Diffusion coefficient of a generalized exclusion process with up to 2 particles a site

Each site of an infinite chain holds 0 to 2 particles. Strings of adjacent sites change at these rates:
10 ⇌ 01: 1 both ways
11 ⇌ 02: 8 forward, 4 back
20 ⇌ 11: 4 forward, 8 back
21 ⇌ 12: 1 both ways
In equilibrium the sites are independent, and 0, 1, 2 have probabilities 1/2, 1/4, 1/4. Particles are conserved, so there is no gap: if nothing else is conserved, hydrodynamics predicts that a wave of small wave number k relaxes at the rate Dk². Bound the Green–Kubo coefficient D.

Bounds are rounded outwards (lower ones down, upper ones up). Percentages come from the printed bounds, and the one after “at least” is rounded down.

The density is 3/4, and the particle number's variance per site is χ = 11/16. By the Varadhan–Spohn formula, Dχ is the infimum of ΣPc(d + δG)². The sum is over the forward moves, of probability P, rate c and particle displacement d, and δG is the change in any weighted count G of local patterns. G = 0 gives Dχ ≤ (1/8) + (1/16)(8) + (1/8)(4) + (1/16) = 19/16, so D ≤ 19/11.

Upper bounds. Let N count a pattern, with * for any site. Scaling one count optimally removes b²/A, where b = ΣPc·d·δG and A = ΣPc·δG². For G = N(12) − N(21), the flux Pc splits by (d, δG) as (1, −1): 3/8, (1, 0): 75/128, (1, 1): 13/64, (1, 2): 3/128. The distinct gains from a pattern of up to 3 sites that contains no 0, alone or less its mirror image:
G | b | A | D ≤
N(12) | −1/16 | 49/128 | 1.713
N(112) | −1/64 | 709/2048 | 1.727
N(122) | −1/64 | 229/2048 | 1.725
N(12) − N(21) | −1/8 | 43/64 | 1.694
N(112) − N(211) | −1/32 | 499/1024 | 1.725
N(122) − N(221) | −1/32 | 211/1024 | 1.721
Together, N(12) − N(21), N(112) − N(211) and N(1*2) − N(2*1) have A = [[688,396,176], [396,499,464], [176,464,1056]]/1024 and b = (−1/8, −1/32, 0). The weights −A⁻¹b = (0.297, −0.212, 0.0438) remove b·A⁻¹b, and give D ≤ 1.683.

Lower bounds. Take other reversible rates a, of either sign, on the same moves, such that forward minus backward rates in a window equal h(window less its last site) − h(window less its first). Then ΣPa·δG = 0 for every G, and Cauchy–Schwarz gives Dχ ≥ (ΣPad)²/Σ(Pa²/c).
With each rule padded to 2 sites, take a = 3 for 10→01, 14 for 11→02, 7 for 20→11, 4 for 21→12. Then h = 3[1] + 7[2], where brackets test a pattern. So Dχ ≥ (19/8)²/(83/16), and D ≥ 1.581.
With each rule padded to 4 sites, take a = 5 for 0100→0010, 4 for 0101→0011, 7 for 0102→0012, 4 for 1100→1010, 3 for 1101→1011, 6 for 1102→1012, 7 for 2100→2010, 6 for 2101→2011, 9 for 2102→2012, 34 for 0110→0020, 30 for 0111→0021, 30 for 0112→0022, 38 for 1110→1020, 34 for 1111→1021, 34 for 1112→1022, 36 for 2110→2020, 32 for 2111→2021, 32 for 2112→2022, 17 for 0200→0110, 19 for 0201→0111, 18 for 0202→0112, 15 for 1200→1110, 17 for 1201→1111, 16 for 1202→1112, 15 for 2200→2110, 17 for 2201→2111, 16 for 2202→2112, 8 for 0210→0120, 5 for 0211→0121, 8 for 0212→0122, 5 for 1210→1120, 2 for 1211→1121, 5 for 1212→1122, 8 for 2210→2120, 5 for 2211→2121, 8 for 2212→2122. Then h = 5[*1*] − [*11] + 2[*12] + 17[*2*] − 2[*21] − 2[*22] + [1*1] − 2[1*2] − [11*] + 8[111] + 6[112] − 2[12*] − 2[121] + 4[122] − 2[2*1] − [2*2] + 2[21*] + 6[211] − [212] − 2[22*] + 4[221] + 3[222]. So Dχ ≥ (169/32)²/(3145/128), and D ≥ 1.651.

Optimizing over all patterns, or all such rates, within a window:
sites | independent choices of a | D ≥ | D ≤ | seconds
2 | 2 | 1.581 | 1.694 | <0.01
3 | 2 | 1.581 | 1.683 | 0.01
4 | 8 | 1.652 | 1.6796 | 0.09
5 | 16 | 1.656 | 1.6786 | 0.9
6 | 54 | 1.6711 | – | 0.5

So 1.6711 ≤ D ≤ 1.6786, a width of 0.45% of the upper bound. The uncorrelated estimate G = 0 is too high by at least 2.8%. With the same rates at other densities (a on 5 sites, G on 4):
density | bound from G = 0 | D ≥ | D ≤
11/172 | 1.307 | 1.301 | 1.302
5/22 | 1.559 | 1.534 | 1.538
3/2 | 1.686 | 1.633 | 1.648
171/92 | 1.465 | 1.451 | 1.453